Second-order bounds on the occupation of π₅ in 1-methylpyrrole

1-Methylpyrrole, C₅H₇N, has the SMILES Cn1cccc1, whose order numbers its heavy atoms. Its heavy atoms are held planar, with these (x, y, z) in Å and their images under x → −x: C1 (0, 0.01, 1.88), N2 (0, 0, 0.43), C3 (0, 1.12, −0.37), C4 (0, 0.71, −1.69), C5 (0, −0.71, −1.69), C6 (0, −1.12, −0.37), H on C1 (−0.89, 0.51, 2.27), H on C1 (0, −1.03, 2.24). The other hydrogens lie on the outer bisectors, with C–H = 1.09 Å. π means odd in x. Ĥ is the Coulomb Hamiltonian of 8 π electrons (36 more are frozen) in 7 orbitals: π₁² π₂² π₃² π₄² of Hartree–Fock (RHF) in cc-pVDZ, and the 3 virtual π combinations closest to the STO-3G space. Its rounded integrals define a finite-basis problem, not the continuum one. Energies are in Eh, with totals counted from E(RHF) = −247.857 Eh. The Fock levels are π₁ −0.630 (36% on C1), π₂ −0.517, π₃ −0.328 (33% on N2), π₄ −0.288, π₅ 0.292 (31% each on C3 and C6), π₆ 0.378 and π₇ 0.635 (49% on H). Percentages are uncertified weights of orbitals on atoms (all H together) and, below, of vectors in excitations i → a of the RHF determinant (only the largest are listed).

ψ is the lowest of 490 ¹A′ states (in Cs), and A is the occupation of π₅, the number of electrons in that orbital. Operators are projected on these states. Enclose ⟨A⟩ in ψ with a width quadratic in the error of the trial states φ: the normalized Møller–Plesset wavefunctions through a given order. A sharp floor under the second level may be used. Bounds are rounded outwards. Widths are taken from the printed bounds; other table entries, intermediate steps and diagnostics use unrounded values.

As exceptions, shares of the width and ratios quoted in the text come from the printed numbers. The bound s on the sine of φ's angle to ψ is rounded up.

The one-electron matrix of A has the rounded eigenvalues 0 (×6), 1. Filling the unrounded ones from either end with 4 pairs gives A₋ = 0 ≤ A ≤ A₊ = 2. The second ¹A′ level (48% π₃ → π₅), rounded down, is β = 0.262. A verified Cholesky factorization of Ĥ − β plus a rank-one term proves that only ψ lies below it (this step needs the whole matrix, and is not timed below). Let E and a be the means in φ, r = (Ĥ − E)φ, σ = ‖r‖ and f = (A − a)φ. By Temple and Eckart, the sine of φ's angle to ψ is at most s = σ/√(σ² + (β − E)²).

For x ⊥ φ, subtracting [Ĥ, |x⟩⟨φ| − |φ⟩⟨x|] from A leaves ⟨A⟩ unchanged since ψ is an eigenstate (the hypervirial theorem). In φ, the mean becomes a′ = a − 2⟨r, x⟩ and the spread ρ = ‖f − Kx‖, where K is Ĥ − E projected off φ. Splitting ψ along and across φ then puts ⟨A⟩ between a′ ∓ 2sρ + s²(A∓ − a′ ∓ 2σ‖x‖), and solving Kx ≈ f removes the term linear in s.

Order 4 has E = −0.0550 and σ = 0.009310, so s = 0.009310/√(0.009310² + 0.3170²) ≈ 0.0294. It has a = 0.06024, ‖f‖ = 0.3102 and ⟨r, f⟩ = −0.00110. On f, K has mean 0.81818 and root mean square 0.85396, so the best multiple is x = (0.81818/0.85396²) f = 1.12 f, with ρ = 0.3102×√(1 − (0.81818/0.85396)²) ≈ 0.0889. With x minimizing ρ among m vectors f, Kf, …:
m | ms | ρ | ‖x‖ | a′ | 2sρ | lower | upper
0 | – | 0.310 | 0 | 0.06024 | 0.0182 | 0.041 | 0.081
1 | 0.5 | 0.0889 | 0.348 | 0.06270 | 0.00522 | 0.057 | 0.070
2 | 2 | 0.0327 | 0.406 | 0.06354 | 0.00192 | 0.0615 | 0.0672
4 | 4 | 0.00954 | 0.423 | 0.06376 | 0.000560 | 0.0631 | 0.0660
8 | 6 | 0.000746 | 0.426 | 0.06381 | 4.38×10⁻⁵ | 0.0637 | 0.0656
16 | 9 | 4.94×10⁻⁶ | 0.426 | 0.06381 | 2.90×10⁻⁷ | 0.0637 | 0.0655

At m = 8 the bounds are 0.06381 − 4.38×10⁻⁵ − 0.000862×(0.064 + 0.0079) and 0.06381 + 4.38×10⁻⁵ + 0.000862×(1.936 + 0.0079). The two terms in ρ are then 4.6% of the width, against 91% at m = 0. The last x is 65% π₄² → π₅², 10% π₃ π₄ → π₅ π₆ and 6.6% π₃² → π₅², and its largest contributions to a′ − a are 0.0015 (π₄² → π₅²), 0.00064 (π₃ π₄ → π₅ π₆) and 0.00040 (π₂ π₄ → π₅ π₆).

Diagonalization gives 0.0639416, from which these errors are counted. Each row uses the first m within 15% of its best width, and the last column divides its width by 0.0639, the distance from RHF's 0 to the uncertified true 0.0639 (A₋ or A₊ marks a bound no better than that):
φ | dimension | σ | s | error of a | of the last a′ | width at m = 0 | m used | lower | upper | relative width
RHF | 1 | 0.233 | 0.664 | −0.064 | −0.064 | 0.89 | 0 | A₋ | 0.89 | 14
order 1 | 91 | 0.0897 | 0.280 | −0.040 | −0.011 | 0.30 | 4 | 0.03 | 0.22 | 3.0
order 2 | 420 | 0.0408 | 0.129 | −0.019 | −0.0025 | 0.15 | 4 | 0.057 | 0.097 | 0.63
order 3 | 490 | 0.0194 | 0.0613 | −0.0086 | −0.00056 | 0.082 | 8 | 0.0629 | 0.0708 | 0.12
order 4 | 490 | 0.00931 | 0.0294 | −0.0037 | −0.00013 | 0.040 | 8 | 0.0637 | 0.0656 | 0.030
order 6 | 490 | 0.00210 | 0.00663 | −0.00063 | −6.9×10⁻⁶ | 0.0086 | 16 | 0.063931 | 0.064020 | 0.0014
order 8 | 490 | 0.000458 | 0.00145 | −9.7×10⁻⁵ | −3.2×10⁻⁷ | 0.0019 | 16 | 0.0639411 | 0.0639454 | 6.7×10⁻⁵

For RHF the commutator gains less than 15%. From order 1 to order 8, s falls 190-fold, the plain width 160-fold and the corrected one 44000-fold. The largest changes of occupation from RHF are π₂ −0.018, π₃ −0.034, π₄ −0.059, π₅ +0.064 and π₆ +0.047 (uncertified).

Changing C1–N2 from 1.45 Å (moving its two sides rigidly), with new orbitals, order 8 gives:
C1–N2 | RHF | range | s | m | ρ | a′ | lower | upper
1.30 Å | 0 | [0, 2] | 0.0015 | 16 | 4.7×10⁻⁶ | 0.0647687 | 0.0647685 | 0.0647731
1.60 Å | 0 | [0, 2] | 0.0015 | 16 | 3.5×10⁻⁶ | 0.0633225 | 0.0633223 | 0.0633263
1.70 Å | 0 | [0, 2] | 0.0014 | 16 | 3.2×10⁻⁶ | 0.0629610 | 0.0629608 | 0.0629647

So ⟨A⟩ falls at each step from 1.30 Å to 1.70 Å.